Ground state of 25 particles with the inverse-cube repulsion 1/r³ in a 2D Mexican-hat trap

25 identical classical particles move in 2 dimensions, each with the energy U = ρ⁴/4 − ρ²/2 at distance ρ from the centre. Each of the 300 pairs adds v = 1/r³, with r the straight-line distance. Enclose the lowest energy E₀ over all configurations.

Bounds are rounded outwards (lower ones down, upper ones up). Gaps come from the printed bounds.

The tangent in r² at r = 2.22 gives v ≥ 0.22849 − 0.027819r² (rounded outwards). As Σ_pairs r² ≤ 25 Σρ², each particle is left with U − 0.695475ρ² ≥ −1.4292, and E₀ ≥ 32.8. A regular 25-gon at ρ = 2.25 has the distances 0.564, 1.119, 1.657, 2.168, 2.645, 3.08, 3.467, 3.799, 4.072, 4.28, 4.42, 4.491. Unrounded, they give v = 5.57, 0.713, 0.220, 0.0981, 0.0540, 0.0342, 0.0240, 0.0182, 0.0148, 0.0128, 0.0116, 0.0110, with U = 3.876, so E₀ ≤ 267.

The best of 600 numerical descents (one mirror line), with its particles grouped by ρ, and with distances and energies from the unrounded positions:
particles | ρ | azimuths φ (°) | nearest r | ΣU | Σv within
3 | 0.53 to 0.55 | 7 130 253 | 0.87 to 0.91 | −0.38 | 3.64
8 | 1.21 to 1.39 | 22 65 107 152 195 238 287 332 | 0.87 to 0.95 | −0.81 | 9.81
14 | 2.08 to 2.26 | 0 26 52 78 103 130 156 182 208 233 260 285 310 335 | 0.87 to 0.99 | 43.64 | 19.21
Pairs between rows add 14.92 (1 with 2), 4.88 (1 with 3), 30.83 (2 with 3). The total, verified and rounded up, gives E₀ ≤ 125.74.

Let K(x, x′) = Σ_m K_m(ρ, ρ′) cos m(φ − φ′). If each K_m is a positive semidefinite form in a few functions of ρ, then Σ_ij K, with i = j included, is a sum of squares. Subtracting it and sharing the one-body terms among the pairs gives E₀ ≥ 300 min [v − 2K(x, x′) + W(x) + W(x′)] with W = [U − K(x, x)]/24. With functions adapted to the trial configuration above, a semidefinite program picks K at sampled positions, and the minimum is then bounded rigorously on small cells, and far out by the growth of U. Its dual, the relaxed optimum, is a pair distribution that no configuration need have. The table gives its (uncertified) particle count and mean ρ in zones cut midway between the rows above. Gaps are relative to 25a|v′(a)| = 100, with a = 0.908 the median nearest distance.
functions for m = 0, 1, … | relaxed optimum | lower bound | gap | seconds
4 2 1 1 1 | 0.33 at 0.47, 19.81 at 1.38, 4.86 at 2.22 | 76.8 | 49% | 5.1
4 3 2 2 2 1 1 1 | 4.95 at 0.71, 5.65 at 1.65, 14.4 at 1.94 | 100.3 | 25% | 4.9
6 5 4 4 3 3 2 2 1 1 1 | 1.73 at 0.38, 8.09 at 1.19, 15.18 at 2.1 | 120.90 | 4.8% | 7.1
8 7 6 6 5 5 4 4 3 3 2 2 2 1 1 1 1 | 2.83 at 0.55, 8.58 at 1.33, 13.59 at 2.16 | 124.71 | 1.0% | 15
11 9 8 8 8 7 7 6 6 5 5 4 4 4 3 3 2 2 2 2 1 1 1 | 2.79 at 0.53, 8.52 at 1.33, 13.69 at 2.16 | 125.03 | 0.71% | 44

A harmonic costs nothing on a thin ring where its own sum vanishes. On the trial's largest row, the unrounded angles give Σ_ij cos m(φ − φ′) = 0.01, 0.001, 0.004, 0.002, 2×10⁻⁵, 0.07, 0.001, 0.11, 0.001, 0.02, 0.03, 0.03, 2.06, 190.37 for m = 1 to 14. Of the best kernel's gap of 0.71 (with shares from unrounded values), 20% is the trial's Σ_ij K, led by m = 0 (5%). Passing from sampled positions to whole cells loses 43%, and the rest is pairs above the minimum.

The number n of particles with ρ < 1.75 is 11 in the trial and 11.31 in the best kernel's relaxed optimum. Once n is fixed, pairs with two, one or no particles there can have separate minima. For n = 11 a new kernel gives 55 × 0.41131 + 154 × 0.41607 + 91 × 0.42181 ≥ 125.08. One more kernel is made for n = 0 to 10 together and one for n = 12 to 25 together (148 s in all), and each n takes the best bound from any kernel, the earlier ones included:
n | E, at least
0 to 8 | 126.23
9 | 125.81
10 | 125.38
11 | 125.08
12 | 125.18
13 | 125.38
14 | 125.58
15 to 25 | 125.79
Bounds above 125.74 rule out all but n = 10 to 14 for a ground state. In all, 125.08 ≤ E₀ ≤ 125.74, a gap of 0.66% against the tangent's 93%.